Error bounds on the number of promoted electrons in HSeSeH

HSeSeH is a chain H–Se–Se–H with dihedral angle τ (0° is cis), with its middle bond along z. It has Se–H = 1.48 Å, Se–Se = 2.36 Å, ∠HSeSe = 97° and τ = 90°. Ĥ is the Coulomb Hamiltonian of 8 electrons (62 more are frozen) in 7 orbitals: 16b² 17a² 17b² 18a² of Hartree–Fock (RHF) in cc-pVDZ, and the span of their 3 most occupied MP2 natural virtuals. Its rounded integrals define a finite-basis problem, not the continuum one. Energies are in mEh, with totals counted from E(RHF) = −4800.795 Eh. The Fock levels are 16b −514 (72% on Se), 17a −435 (100% on Se), 17b −361 (96% on Se), 18a −359 (96% on Se), 18b 171 (100% on Se), 19b 401 and 19a 411. Percentages are uncertified weights of orbitals on sets of like atoms and, below, of vectors in excitations i → a of the RHF determinant (only the largest are listed).

ψ is the lowest of 254 ¹A states (in C₂), and A is the number of promoted electrons, the total occupation of the orbitals that RHF leaves empty. Operators are projected on these states. Enclose ⟨A⟩ in ψ from the means E, a and standard deviations σ, Δ of Ĥ, A in trial states φ: configuration interaction truncated by excitation rank. A sharp floor under the second level may be used. Bounds are rounded outwards. Widths are taken from the printed bounds; other table entries, intermediate steps and diagnostics use unrounded values.

As an exception, ratios quoted in the text come from the printed numbers. Bounds on sin θ are rounded up, and the worst-case cos θ down.

The one-electron matrix of A has the rounded eigenvalues 0 (×4), 1 (×3). Filling the unrounded ones from either end with 4 pairs gives A₋ = 0 ≤ A ≤ A₊ = 6. The determinant is an eigenstate of A, with Δ = 0, and its σ² = 159² is 23% 17a² → 18b², 12% 17a 18a → 18b 19b and 7.3% 16b² → 19a². The second ¹A level (94% 17b → 18b), rounded down, is β = 233. A verified Cholesky factorization of Ĥ − β plus a rank-one term proves that only ψ lies below it (this step needs the whole matrix, and is not timed below).

Write ψ = φ cos θ + χ sin θ, with χ ⊥ φ. Any admixture of levels above β adds to the spread of φ's energy, so (Temple, Eckart) tan θ ≤ σ/(β − E), which for CISD is 30.18/(233 + 24.2): at worst, sin θ = 0.1166 and cos θ = 0.9931. If B ⪰ 0 has mean b in φ, Cauchy–Schwarz gives ⟨B⟩ ≥ ⟨ψ|B|φ⟩²/b ≥ (b cos θ − Δ sin θ)²/b for a positive bracket (Weinhold). Here a = 0.049 and Δ = 0.3082. For B = A the bracket is 0.049×0.9931 − 0.3082×0.1166 = 0.013, which adds next to nothing to A₋. For B = 6 − A the bracket is 5.951×0.9931 − 0.3082×0.1166 = 5.874, so ⟨A⟩ ≤ 6 − 5.874²/5.951 ≈ 0.21.

The same steps for each trial state, with the milliseconds taken to find it, give:
φ | dimension | ms | E | σ | a | Δ | sin θ ≤ | lower | upper
RHF | 1 | <0.1 | 0.0 | 159 | 0.000 | 0 | 0.564 | A₋ | 1.91
CISD | 49 | 0.4 | −24.2 | 30.2 | 0.049 | 0.308 | 0.117 | A₋ | 0.21
CISDT | 131 | 0.9 | −24.4 | 22.7 | 0.050 | 0.313 | 0.0881 | 0.01 | 0.16
CISDTQ | 218 | 2 | −24.7 | 2.24 | 0.052 | 0.318 | 0.00868 | 0.046 | 0.058
CISDTQ5 | 248 | 3 | −24.7 | 1.50 | 0.0517 | 0.318 | 0.00584 | 0.0480 | 0.0556

Every other configuration has A ≥ 1, so the RHF determinant has a weight of at least 0.9444 in ψ. The width at CISDTQ5 is 15% of 0.0517, the distance from RHF's 0 to the uncertified true 0.0517.

Diagonalization (uncertified) gives E₀ = −24.68 and ⟨A⟩ = 0.05168, and locates the slack. For some of the trial states, the table compares the bound on sin θ that an exact E₀ would allow with the true value, and then shows what the error χ is made of and how much it changes ⟨A⟩:
φ | E − E₀ | Eckart's √((E − E₀)/(β − E₀)) | true sin θ | χ | cosine of χ and (A − a)φ | linear term, sin 2θ ⟨χ, Aφ⟩ | ⟨A⟩ − a
CISD | 0.48 | 0.044 | 0.017 | 50% triples | 0.17 | 0.0017 | 0.0027
CISDT | 0.25 | 0.032 | 0.011 | 97% quadruples | 0.14 | 0.00097 | 0.0015
CISDTQ | 0.0017 | 0.0026 | 0.00077 | 58% 5-fold excitations | 0.025 | 1.2×10⁻⁵ | 1.5×10⁻⁵
CISDTQ5 | 0.00074 | 0.0017 | 0.00049 | 99% 6-fold excitations | 0.018 | 5.6×10⁻⁶ | 7.0×10⁻⁶

At CISDT, the bound on sin θ is 8.0 times the truth: it allows for an error only 258 above E₀, while the root-mean-square excitation is 1990. For CISDT, (A − a)φ is 96% doubles and χ mainly quadruples, and taking the two as parallel overstates the linear term 7.1-fold.

With CISDTQ5's sin θ ≤ 0.00584, other observables are bounded too:
observable | range | RHF | a | Δ | lower | upper
occupation of 18b, the number of electrons in that orbital | [0, 2] | 0 | 0.0325 | 0.241 | 0.0297 | 0.0355
Se–Se midpoint density, the density of all electrons halfway between those nuclei (in a₀⁻³) | [0.0587, 0.1017] | 0.1012 | 0.10058 | 0.00559 | 0.10050 | 0.10065

Varying Se–Se, with new orbitals, CISDTQ5 gives:
Se–Se | β − E | σ | sin θ ≤ | range | a | Δ | lower | upper
2.10 Å | 368 | 1.45 | 0.00396 | [0, 6] | 0.0405 | 0.283 | 0.0383 | 0.0429
2.36 Å | 258 | 1.50 | 0.00584 | [0, 6] | 0.0517 | 0.318 | 0.0480 | 0.0556
2.80 Å | 115 | 2.06 | 0.0180 | [0, 6] | 0.126 | 0.487 | 0.109 | 0.146
3.20 Å | 52 | 3.58 | 0.0692 | [0, 6] | 0.28 | 0.699 | 0.19 | 0.41
3.80 Å | 16 | 5.98 | 0.356 | [0, 6] | 0.58 | 0.919 | 0.08 | 1.86

So ⟨A⟩ rises at each step up to 3.20 Å.